Bounds on the spin states of a dimer of σ-, π- and δ-bonded ions with three electrons

The cluster has eight orbitals and three electrons, with model parameters in eV:
- ions A and B: orbitals σ, π, π′ and δ at ε = 0, with σ raised by 0.3; U = 2.5, J = 0.5
Each atom has Σ εᵢnᵢ + U Σ nᵢ↑nᵢ↓, plus Kanamori's (U − 5J/2)nᵢnⱼ − 2J Sᵢ·Sⱼ + J(c†ᵢ↑c†ᵢ↓cⱼ↓cⱼ↑ + h.c.) for each pair of its orbitals. The hopping −t Σσ (c†ᵢσ cⱼσ + h.c.) has t = 1.2 for A(σ)–B(σ); t = 0.6 for A(π)–B(π) and A(π′)–B(π′); t = 0.15 for A(δ)–B(δ).

E(S) is this finite model's lowest energy with total spin S, measured from 1 eV, the rounded minimum without hopping. Which spin is lowest, and how much of the Hilbert space does a proof need?

Bounds are rounded outwards (lower ones down, upper ones up). Unless stated otherwise, differences and percentages come from the printed numbers, and those marked ≤ are rounded up.

Write n(s) for an atom with n electrons and spin s. The atomic multiplets used below are
- A and B: 0(0) at 0; 1(1/2) at 0 and 0.3; 2(1) at 1 and 1.3; 2(0) at 2, 2.3, 2.411 and 4.189; 3(3/2) at 3.3; 3(1/2) at 4.5, 4.841 and 6.259

Sort the states of spin S into classes by the multiplet on each atom, merging classes that differ by a symmetry of the bond pattern. If a state's parts have lengths xₖ, then ⟨H⟩ ≥ Σ fₖxₖ² − 2Σ τₖₗxₖxₗ, where fₖ is class k's atomic energy and τₖₗ, for l < k, is the norm of the hopping between two classes. So this comparison matrix's lowest eigenvalue bounds E(S) from below. H also conserves the parity of the electron count in each of {A(σ), B(σ)}, {A(π), B(π)}, {A(π′), B(π′)} and {A(δ), B(δ)}, so each parity sector can have its own matrix, and E(S) is at least the least of their bounds. Numerically a lowest state lies in (even, even, odd, even) for S = 1/2 and (odd, odd, odd, even) for S = 3/2. There the matrix has nine classes for S = 1/2 and three classes for S = 3/2. Hopping within a class lowers f by the amount shown.

class | A B | f | τ to earlier rows, S = 1/2 | τ to earlier rows, S = 3/2 | x² at the bound, S = 3/2 | true weight
1 | 2(1) 1(1/2) | 0 | 0.300 within | no such state | – | –
2 | 2(1) 1(1/2) | 1 + 0.3 − 1 = 0.3 | no such state | – | 0.260 | 0.260
3 | 2(1) 1(1/2) | 1.3 − 1 = 0.3 | no such state | 0.849 to 2, 1.20 within | 0.640 | 0.640
4 | 2(1) 1(1/2) | 0.6 | 0.300 within | no such state | – | –
5 | 2(0) 1(1/2) | 1 | 0.797 to 1, 0.600 within | no such state | – | –
6 | 2(0) 1(1/2) | 1.411 | 0.272 to 1, 1.15 to 4, 0.236 to 5, 0.0775 within | no such state | – | –
7 | 2(0) 1(1/2) | 1.6 | 0.520 to 4, 0.664 to 6, 0.300 within | no such state | – | –
8 | 3(3/2) 0(0) | 2.3 | no such state | 1.20 to 2, 0.849 to 3 | 0.100 | 0.100
9 | 2(0) 1(1/2) | 3.189 | 0.342 to 1, 0.915 to 4, 0.297 to 5, 0.0974 to 6, 0.528 to 7, 0.123 within | no such state | – | –
10 | 3(1/2) 0(0) | 3.5 | 0.536 to 1, 0.675 to 5 | no such state | – | –
11 | 3(1/2) 0(0) | 3.841 | 0.392 to 1, 1.00 to 4, 0.340 to 5, 0.543 to 6, 0.578 to 7, 0.0259 to 9 | no such state | – | –
12 | 3(1/2) 0(0) | 5.259 | 0.365 to 1, 1.08 to 4, 0.317 to 5, 0.136 to 6, 0.621 to 7, 0.535 to 9 | no such state | – | –

With their entries unrounded, the matrices' lowest eigenvalues are at least −1.7844 and −1.7766. Next, keep all states below a cut in f. Alone they give an upper bound. Keeping their coupling to the rest, whose own block is replaced by floors from its comparison matrix, gives a lower bound. For S = 3/2 the cuts keep 48 and 56 of 56 states. The last row is a verified diagonalization, and the others took 0.2 s in all.

method | E(1/2) | E(3/2)
classes by charge alone | ≥ −1.648 | ≥ −1.894
classes by multiplet | ≥ −2.210 | ≥ −1.777
classes by multiplet and parity | ≥ −2.038 | ≥ −1.777
cut at 1 eV | [−1.630, −0.519] | [−1.777, −1.339]
cut at 3 eV | [−1.411, −1.017] | [−1.777, −1.776]
all states | [−1.3960, −1.3959] | [−1.7766, −1.7765]

For S = 3/2 the multiplet bound in the sector shown is tight to 10⁻⁶ eV before rounding. Finer classes needn't help: for S = 1/2, splitting the charge classes by multiplet lowers the bound. The ground state is a quartet, and the doublet is 380.5 to 380.7 meV higher. Given its upper bound, the rows down to classes by charge alone already exclude the other spin shown. Comparing the bounds by multiplet and parity with each other would wrongly favour S = 1/2.

With every hopping scaled, the bound by multiplet and parity and a numerical eigenvector give these brackets.

factor | E(1/2) | E(3/2) | width/|E(3/2)|
0.25 | [−0.163, −0.129] | [−0.2524, −0.2466] | 2.4%
0.5 | [−0.634, −0.361] | [−0.66792, −0.66791] | ≤0.01%
1.5 | [−3.554, −2.766] | [−2.93061, −2.93060] | ≤0.01%
2 | [−5.110, −4.191] | [−4.10335, −4.10334] | ≤0.01%